8 repelling beads joined by 7 springs into a tree

Classical beads a to h move in three dimensions. Each of the springs ab, bc, bh, cd, cf, de, fg has the energy r²/2, and each of the 28 pairs of beads adds 1/r³, r being their distance. Springs can cross. Enclose the lowest energy E₀.

Bounds are rounded outwards (lower ones down, upper ones up), the best c down, and energies in other dimensions up. Gaps come from the printed bounds.

For any w > 0, 1/r³ ≥ m(w) − wr²/2 with m = (5/2)(w/3)^(3/5), and equality at w = 3/r⁵. Giving each pair a weight w leaves Σ m(w) plus a quadratic form in the positions, with the matrix Ω = L − L(w), where L is the springs' graph Laplacian and L(w) that of the weights. So Ω ⪰ 0 proves E₀ ≥ Σ m(w).

Equal weights. The degrees are 1, 3, 3, 2, 1, 2, 1, 1, and det(λ − L) = λ(λ − 1)(λ² − 3λ + 1)(λ⁴ − 10λ³ + 32λ² − 35λ + 8). Its lowest nonzero root, 0.30647, must cover the eigenvalue 8w of L(w), so w = 0.0383 (rounded down) and E₀ ≥ 5.11.

Paths. There are 7, 8, 8, 5 pairs at graph distances D = 1, 2, 3, 4. Try w = c/D⁵. By Cauchy–Schwarz a pair's r² is at most D times the sum of r² along a shortest path, so it loads each spring there by c/D⁴, shared equally among such paths. The loads, divided by c, are
bc: 1 + 4/16 + 6/81 + 4/256 = 1.3397
cd cf: 1 + 3/16 + 5/81 + 3/256 = 1.2609
ab bh: 1 + 2/16 + 2/81 + 2/256 = 1.1575
de fg: 1 + 1/16 + 2/81 + 3/256 = 1.0989
Loads up to 1 keep Ω ⪰ 0, so c ≈ 0.7464. The unrounded c gives m ≈ 1.0851, 0.1356, 0.0402, 0.0170 and E₀ ≥ 9.08. Testing Ω directly allows c = 0.8246, for 9.64.

Free weights. E is convex in the Gram matrix of the beads, so its minimum in 7 dimensions is easy to find, and its unrounded distances give the best w, here rounded down.
pairs | D | r | w | m
ab bh | 1 | 1.302 | 0.801 | 1.13200
bc | 1 | 1.364 | 0.635 | 0.98476
cd cf | 1 | 1.330 | 0.721 | 1.06274
de fg | 1 | 1.272 | 0.899 | 1.21317
ac ch | 2 | 2.367 | 0.0404 | 0.18858
ah | 2 | 2.130 | 0.0684 | 0.25864
bd bf | 2 | 2.362 | 0.0408 | 0.18970
ce cg | 2 | 2.602 | 0.0251 | 0.14173
df | 2 | 2.244 | 0.0527 | 0.22118
ad af dh fh | 3 | 3.223 | 0.00862 | 0.07464
be bg | 3 | 3.534 | 0.00544 | 0.05663
dg ef | 3 | 3.380 | 0.00679 | 0.06468
ae ag eh gh | 4 | 4.283 | 0.00208 | 0.03181
eg | 4 | 4.371 | 0.00188 | 0.02993
Ω has the diagonal 0.069, 0.671, 0.792, 0.262, 0.058, 0.262, 0.058, 0.069, and exact elimination finds only the positive pivots 0.07, 0.09, 0.120, 0.111, 0.0008, 0.006, 0.0001. So E₀ ≥ 10.0187. Weights of 14 digits (<0.01 s) give 10.022293, and with the best of 150 descents in 3D,
10.022293 ≤ E₀ ≤ 10.022294.

Relative to the upper bound, the gap is 49% with equal weights, 9.4% with paths, 3.8% with the best c and under 0.0001% with free weights. The relaxed optimum spans 3 dimensions (numerically), with Σx² = 15.6, 12.1, 2.27 along its principal axes. The best energies found in 1D (18.5364) and in 2D (10.0399) obey the same bound.